The transverse-field Ising model on a 10-site fragment of the body-centred cubic lattice, at Γ = 1.5

With Pauli matrices on 10 sites, H = C − Γ Σ Xᵢ and C = Σ J ZᵢZⱼ over 16 bonds:
J = −1 on 1–3, 1–4, 2–3, 2–4, 3–5, 3–6, 3–7, 4–6, 4–7, 4–8, 5–9, 6–9, 6–10, 7–9, 7–10, 8–10
Bound the lowest energy E₀.

Bounds are rounded outwards (lower ones down, upper ones up), and the values g(b) are rounded down before they are summed. Errors come from the printed bounds.

C is least, −16, in 2 configurations, such as all up. So −16 − 10×1.5 = −31 ≤ E₀ ≤ −16. Give each site half of its bonds' energy, of size at most ½Σ|J|. Xᵢ anticommutes with that, so E₀ ≥ −4×√(1.5² + 1²) − 2×√(1.5² + 1.5²) − 2×√(1.5² + 2²) − 2×√(1.5² + 2.5²) ≥ −22.285.

No off-diagonal element is positive, so E₀ ≥ min Hψ/ψ over configurations, for any ψ > 0 (Barta). Take ψ = r^(C/2) with r = 0.758. If flipping site i raises C by 2bᵢ, then Hψ/ψ = Σ g(bᵢ) with g(b) = −b/2 − 1.5×0.758ᵇ, which is at least −2.876 at b = 5, −2.496 at 4, −2.154 at 3, −1.862 at 2, −1.637 at 1, −1.5 at 0, −1.479 at −1, −1.611 at −2, −1.945 at −3, −2.544 at −4, −3.495 at −5. The worst configuration at each value of C:
C | configurations | down spins of the worst | Hψ/ψ
−16 | 2 | {} | 2g(5) + 2g(4) + 2g(3) + 4g(2) ≥ −22.5
−12 | 8 | {5} | g(5) + 2g(4) + 2g(3) + 3g(2) + g(1) + g(−2) ≥ −21.01
−10 | 8 | {9} | 2g(5) + g(3) + 5g(2) + g(0) + g(−3) ≥ −20.661
−8 | 16 | {6} | g(4) + 2g(3) + 4g(2) + 2g(1) + g(−4) ≥ −20.07
−6 | 72 | {3} | g(5) + 2g(3) + 3g(2) + 3g(0) + g(−5) ≥ −20.765
−4 | 88 | {1…8} | 2g(5) + 2g(2) + 4g(0) + 2g(−3) ≥ −19.366
−2 | 176 | {4,5} | 2g(3) + 2g(2) + g(1) + 3g(0) + g(−2) + g(−5) ≥ −19.275
0 | 284 | {3,9} | g(5) + g(3) + g(2) + 4g(0) + g(−2) + g(−3) + g(−5) ≥ −19.943
2 | 176 | {1,2,3,5,6,7} | g(5) + g(2) + 3g(0) + g(−1) + 2g(−2) + 2g(−3) ≥ −17.829
4 | 88 | {3,4} | 2g(3) + 4g(0) + 2g(−2) + 2g(−5) ≥ −20.52
6 | 72 | {1,2,3,5,6,7,8} | g(5) + 3g(0) + 3g(−2) + 2g(−3) + g(−5) ≥ −19.594
8 | 16 | {1,2,6,7} | 2g(2) + 2g(−1) + 2g(−2) + 2g(−3) + 2g(−4) ≥ −18.882
10 | 8 | {3,4,9} | g(3) + g(0) + 5g(−2) + g(−3) + 2g(−5) ≥ −20.644
12 | 8 | {1,2,5,6,7} | g(2) + g(−1) + 3g(−2) + 2g(−3) + 2g(−4) + g(−5) ≥ −20.647
16 | 2 | {1,2,5,6,7,8} | 4g(−2) + 2g(−3) + 2g(−4) + 2g(−5) ≥ −22.412
So Barta's bound is E₀ ≥ −22.5.

The eigenvector certifies −19.95960 ≤ E₀ ≤ −19.95959. It has mean X ≈ 0.53, and weight ≈ 0.45 on the 2 minima of C. Optimized Barta and Rayleigh bounds, with sizes counted after symmetry, and errors from that upper end relative to the 3.95959 that it gains below −16:
  log ψ ∝ C (1 parameter): −22.485 (64%) and −19.574 (9.7%)
  a weight per bond (5 parameters): −22.153 (55%) and −19.590 (9.3%)
  + ZᵢZⱼ at distance 2 (14 parameters): −20.528 (14%) and −19.842 (3.0%)
  + all ZᵢZⱼ (18 parameters): −20.423 (12%) and −19.869 (2.3%)
  + any function of each bᵢ (24 parameters, 0.1 s): −20.104 (3.6%) and −19.940 (0.49%)
Minimizing ⟨H⟩ subject only to ⟨O†O⟩ ≥ 0 needs no enumeration. It gives −20.361 (10%; 59 moments) with O spanned by 1 and single Paulis, −20.361 (10%; 111 moments) with bond ZZ too and −20.004 (1.1%; 571 moments, 0.4 s) with all bond strings.

The two simple lower bounds at other fields, each retuned:
Γ | anticommutation ≥ | r | Barta ≥ | E₀ ≤
0.25 | −16.23 | 0.5 | −16.36 | −16.11
1 | −19.12 | 0.694 | −19.39 | −17.76
3 | −34.38 | 0.8547 | −34.46 | −31.60
10 | −101.44 | 0.9515 | −101.45 | −100.40